Density-matrix conditions for a 12-site piece of the triangular lattice in the extended Hubbard model

The sites, with one orbital each, lie on a triangular grid:

   1
 2   3   4   5   6
           7   8
     9  10
  11  12

The 17 nearest-neighbour bonds are 1–2–3–4–5–6, 7–8, 9–10, 11–12, 1–3, 4–7, 5–7, 5–8, 6–8, 7–10, 9–11, 9–12 and 10–12. The Hamiltonian is H = −t Σ hᵢⱼ + U Σ nᵢ↑nᵢ↓ + V Σ (nᵢ − 1)(nⱼ − 1), where hᵢⱼ = Σσ (c†ᵢσ cⱼσ + h.c.) hops along a bond. Here t = 1, U = 8 and V = 3 on the bonds, so energies are in units of t.

We bound E₀, the lowest energy of this finite lattice model with 10 electrons and any spin, by minimizing ⟨H⟩ under conditions that every two-electron density matrix obeys. The dual solutions are verified in interval arithmetic.

Bounds are rounded outwards (lower ones down, upper ones up, after a tiny safety margin that can shift even round values). Gaps, gains and their percentages come from the printed numbers.

The one-electron levels are −3.137, −2.533, −2.092, −0.762, −0.239, 0.523, 1 (three times), 1.342, 1.774 and 2.124, so 10 free electrons close a shell below a gap of 0.762. The best determinant found, which breaks spin symmetry with |n↑ − n↓| up to 0.88, gives E₀ ≤ −8.566 and a Lanczos vector of spin 0 over 627,264 determinants gives E₀ ≤ −10.730, a correlation energy of 2.164.

Averaged over spin rotations and the four permutations of the sites that preserve H, the one- and two-electron density matrices have 2967 distinct entries, which fix ⟨H⟩ and are tied by ⟨Σnᵢ⟩ = 10 and ⟨c†c(Σnᵢ − 10)⟩ = 0. Condition D asks for ⟨A†A⟩ ≥ 0 for every combination A of products cc, which gives blocks of 78 singlet and 66 triplet pairs. Alone, it lets all 45 electron pairs take the ground state of two electrons with the one-body terms divided by 9, after the products of charges are expanded. That energy is at least −2.7632 for a singlet and −2.7632 for a triplet, so E₀ ≥ 51 + 45×(−2.7632) = −73.3440. This puts 5.03 electrons in one orbital.

Q does the same for c†c†, and G for c†c less a constant, with 144 charge and 144 spin operators. T1 and T2 ask for ⟨A†A + AA†⟩ ≥ 0 with A made of ccc or of c†cc, in which three-electron terms cancel. Here their terms lie on at most two sites or on one of the 22 connected triples. Symmetry splits the blocks further.

conditions | largest block | seconds | E₀ ≥ | gap/correlation energy
DQ | 57 | 7.5 | −40.512 | 1376%
DG | 102 | 15 | −12.446 | 79%
DQG | 102 | 15 | −12.393 | 77%
DQG + T1 | 127 | 18 | −11.996 | 59%
DQG + T2 terms within a bond | 102 | 13 | −12.387 | 77%
DQG + T2 terms on any two sites | 286 | 22 | −12.228 | 69%
DQG + T1 + T2 | 391 | 46 | −11.754 | 47%

The optima found violate the missing conditions by these lowest eigenvalues, for A with a unit vector of coefficients over distinct products of spin orbitals.

optimum | Q (singlet, triplet) | G (charge, spin) | T1 (spin ½, 3/2) | T2 (spin ½, 3/2)
D | −3.9, −3.9 | −19, −20 | −3.9, −2.0 | −17, −17
DQ | imposed | −2.2, −0.98 | −0.50, −0.50 | −2.2, −0.94
DG | −0.059, −0.0070 | imposed | −0.046, −0.042 | −0.061, −0.047
DQG | imposed | imposed | −0.046, −0.039 | −0.057, −0.047
DQG + T1 | imposed | imposed | imposed | −0.030, −0.038

A most violated T2 operator at the DQG optimum has 6%, 68% and 26% of its weight on one, two and three sites. Of the 0.639 that T1 and T2 gain together, T1 alone brings 62% and T2 within bonds 1%. Taking one block out of DQG lowers its unrounded bound by 28.119 for G's charge block, 0.839 for D's singlets, 0.783 for G's spin block, 0.053 for Q's singlets and 0.049 for D's triplets, and by under 0.001 for Q's triplets. Some of the uncertified optimal moments compare with the symmetry-averaged trial state's as follows.

moment | DQ | DQG | all five | trial state
⟨n₁⟩ | 0.500 | 0.803 | 0.790 | 0.823
⟨n₃⟩ | 1.000 | 0.829 | 0.833 | 0.784
⟨n₄⟩ | 1.000 | 0.873 | 0.879 | 0.956
⟨n₅⟩ | 1.000 | 0.837 | 0.828 | 0.774
⟨n₆⟩ | 0.996 | 0.838 | 0.842 | 0.859
⟨n₁↑n₁↓⟩ | 0.000 | 0.033 | 0.040 | 0.049
⟨n₃↑n₃↓⟩ | 0.000 | 0.052 | 0.085 | 0.077
⟨n₄↑n₄↓⟩ | 0.000 | 0.061 | 0.085 | 0.135
⟨n₅↑n₅↓⟩ | 0.000 | 0.045 | 0.066 | 0.080
⟨n₆↑n₆↓⟩ | 0.000 | 0.033 | 0.038 | 0.050
⟨h₁₂⟩ | 1.000 | 1.131 | 1.135 | 1.249
⟨h₁₃⟩ | 0.000 | 0.846 | 0.835 | 0.809
⟨h₃₄⟩ | 0.000 | 0.743 | 0.869 | 0.989
⟨h₄₅⟩ | −0.0001 | 0.741 | 0.777 | 1.016
⟨h₄₇⟩ | 0.0003 | 0.773 | 0.745 | 0.611
⟨S₁·S₂⟩ | 0.000 | −0.359 | −0.323 | −0.421
⟨S₁·S₃⟩ | 0.000 | −0.178 | −0.127 | −0.098
⟨S₃·S₄⟩ | 0.000 | −0.217 | −0.212 | −0.193
⟨S₄·S₅⟩ | 0.000 | −0.183 | −0.174 | −0.213
natural occupation 4 | 1.000 | 1.589 | 1.543 | 1.685
natural occupation 5 | 1.000 | 1.194 | 1.207 | 1.598
natural occupation 6 | 1.000 | 0.442 | 0.452 | 0.335
natural occupation 7 | 1.000 | 0.311 | 0.340 | 0.208

As the electron number N varies, the first three rungs give these lower bounds.

N | best determinant | trial spin | E₀ ≤ | DQ | DG | DQG | last gap/correlation energy
6 | −3.913 | 0 | −5.634 | −12.878 | −6.134 | −5.995 | 21%
7 | −7.862 | 1/2 | −9.476 | −20.887 | −9.915 | −9.894 | 26%
8 | −9.188 | 0 | −11.302 | −28.738 | −12.077 | −12.072 | 36%
9 | −9.799 | 1/2 | −11.846 | −34.913 | −12.937 | −12.926 | 53%
10 | −8.566 | 0 | −10.730 | −40.512 | −12.446 | −12.393 | 77%
11 | −7.034 | 1/2 | −8.706 | −46.001 | −10.638 | −10.568 | 111%
12 | −4.866 | 0 | −6.144 | −51.001 | −7.383 | −7.251 | 87%